Stability against breakup of p K⁺ π⁻ π⁻

Four point charges move in continuous three-dimensional space, with H = Σ pᵢ²/2mᵢ + Σᵢ<ⱼ qᵢqⱼ/rᵢⱼ and ħ = 1. Particles 1 to 4 are p, K⁺, π⁻, π⁻, with charges +1, +1, −1, −1 and masses 8.88, 4.672, 1.321, 1.321 in muon masses, so that energies are in muonic hartree. Only Coulomb forces act, and nothing decays. E is the bottom of the spectrum, at zero total momentum, with identical particles symmetric in space. Labels such as 13 name groups of particles. Is there a bound state, and by how much?

All bounds are rounded outwards (lower ones down, upper ones up), with T and the required −V rounded up. Percentages come from the printed numbers and, except the first trial function's, are rounded down.

By the HVZ theorem the continuum starts at the lowest breakup into two fragments. A trial energy proves binding only against lower bounds on those. A fragment with no attraction counts as 0, and a pair with attraction −g/r and ν = 1/mᵢ + 1/mⱼ has −g²/(2ν). Triples are bounded below by a verified local energy (Barta) or by their pairs. Upper bounds come from Gaussians or from their own breakups. Rounded outwards:
13 (p π⁻), 14: g = 1, ν = 1/8.88 + 1/1.321, energy [−0.57497, −0.57496]
23 (K⁺ π⁻), 24: g = 1, ν = 1/4.672 + 1/1.321, energy [−0.51492, −0.51491]
123 (p K⁺ π⁻), 124: [−0.59845, −0.59405], at least 3.3% below its pair 13
134 (p π⁻ π⁻): [−0.60629, −0.60305], at least 4.8% below its pair 13
234 (K⁺ π⁻ π⁻): [−0.54203, −0.53871], at least 4.6% below its pair 23

The breakups, up to symmetry, are:
fragments | their charges | energy
13 + 24 | 0, 0 | [−1.08989, −1.08987]
134 + 2 | −1, +1 | [−0.60629, −0.60305]
123 + 4 | +1, −1 | [−0.59845, −0.59405]
234 + 1 | −1, +1 | [−0.54203, −0.53871]
12 + 34 | +2, −2 | 0
The lowest is 13 + 24.

A first trial function is exp(−Σ aᵢⱼrᵢⱼ²), with a₁₃ = a₁₄ = 0.16, a₂₃ = a₂₄ = 0.13 and the rest zero. Its kinetic energy is (3/2)Σaν ≈ (3/2)(2 × 0.16 × 0.8696 + 2 × 0.13 × 0.9710) ≈ 0.796. Each ⟨1/r⟩ is √(8/(πΩ)), where Ω is the pair's resistance in a network of conductances aᵢⱼ: Ω₁₂ = 6.971, Ω₁₃ = Ω₁₄ = 4.849, Ω₂₃ = Ω₂₄ = 5.570, Ω₃₄ = 6.897. The potential energy is 0.6044 − 2 × 0.7247 − 2 × 0.6761 + 0.6076 ≈ −1.590. The total, about −0.794, is 27% short of −1.08989.

Sums of such Gaussians, symmetrized and with every aᵢⱼ locally optimized as a random search adds terms, under a growing cap on their widths, give in ball arithmetic the upper bounds U. Margins are relative, and rounded down.
Gaussians | U | margin below −1.08989 | seconds
1 | −0.932 | −14.5% | 0.03
3 | −1.073 | −1.55% | 0.09
8 | −1.131 | 3.77% | 0.3
20 | −1.14726 | 5.26% | 1.0
60 | −1.15056 | 5.56% | 2.8
200 | −1.15084 | 5.59% | 13

U first passes −1.08989 with eight Gaussians. The system is bound, by at least 0.0609. A separate comparison with the clamped-nuclei curve of H₂ gives E ≥ −1.2500, so the binding energy is at most 0.161.

In the last trial state (⟨1/r⟩ is rounded so as to raise the energy, and ⟨r⟩ is uncertified):
pairs | qᵢqⱼ | ⟨1/r⟩ | ⟨r⟩ | ⟨r⟩ of the pair alone
12 | +1 | 0.56284 | 2.17 | –
13, 14 | −1 | 0.88336 | 1.78 | 1.30
23, 24 | −1 | 0.80873 | 1.89 | 1.46
34 | +1 | 0.51967 | 2.51 | –
Its potential energy is thus V ≤ −2.3016, and its kinetic energy is found to be T ≤ 0.80702/m₁ + 0.63780/m₂ + 0.60994/m₃ + 0.60994/m₄. For other masses the same state, best dilated, gives E ≤ −V²/(4T). That proves binding if it's below each breakup whose fragments don't have opposite charges, since a 1/r tail binds any that do. For example:
change | T | E ≤ | those breakups ≥ | verdict
m₁ × 0.8 | 1.1736 | −1.1284 | −1.0719 (13 + 24) | bound
m₁ × 1.25 | 1.1327 | −1.1691 | −1.1052 (13 + 24) | bound
m₂ × 0.8 | 1.1850 | −1.1175 | −1.0630 (13 + 24) | bound
m₂ × 1.25 | 1.1236 | −1.1786 | −1.1137 (13 + 24) | bound
m₃ × 0.8 | 1.2663 | −1.0458 | −1.0059 (14 + 23) | bound
m₃ × 1.25 | 1.0586 | −1.2510 | −1.2111 (13 + 24) | bound
m₃ and m₄ × 0.8 | 1.3818 | −0.9584 | −0.9032 (13 + 24) | bound
m₃ and m₄ × 1.25 | 0.96616 | −1.3707 | −1.3062 (13 + 24) | bound
At the original masses it's enough that −V ≥ 2.2400 > √(4 × 1.1509 × 1.08989). The repulsions add up to at most 1.083 and can only raise thresholds, so they could all be 5.6% stronger.

Suppose that only one level of the trial state's symmetry lay below ρ = −1.08989, which isn't proved. With the state's variance of 0.0241 and ρ − U ≥ 0.0609, Temple's inequality would give E ≥ −1.1508403 − 0.0241/0.0609 ≥ −1.547, no better than −1.2500. A further calculation, which weights the residual by the inverse kinetic energy (Lehmann and Goerisch), would give −1.151227. Without the hypothesis, this shows only that some level lies between that value and ρ.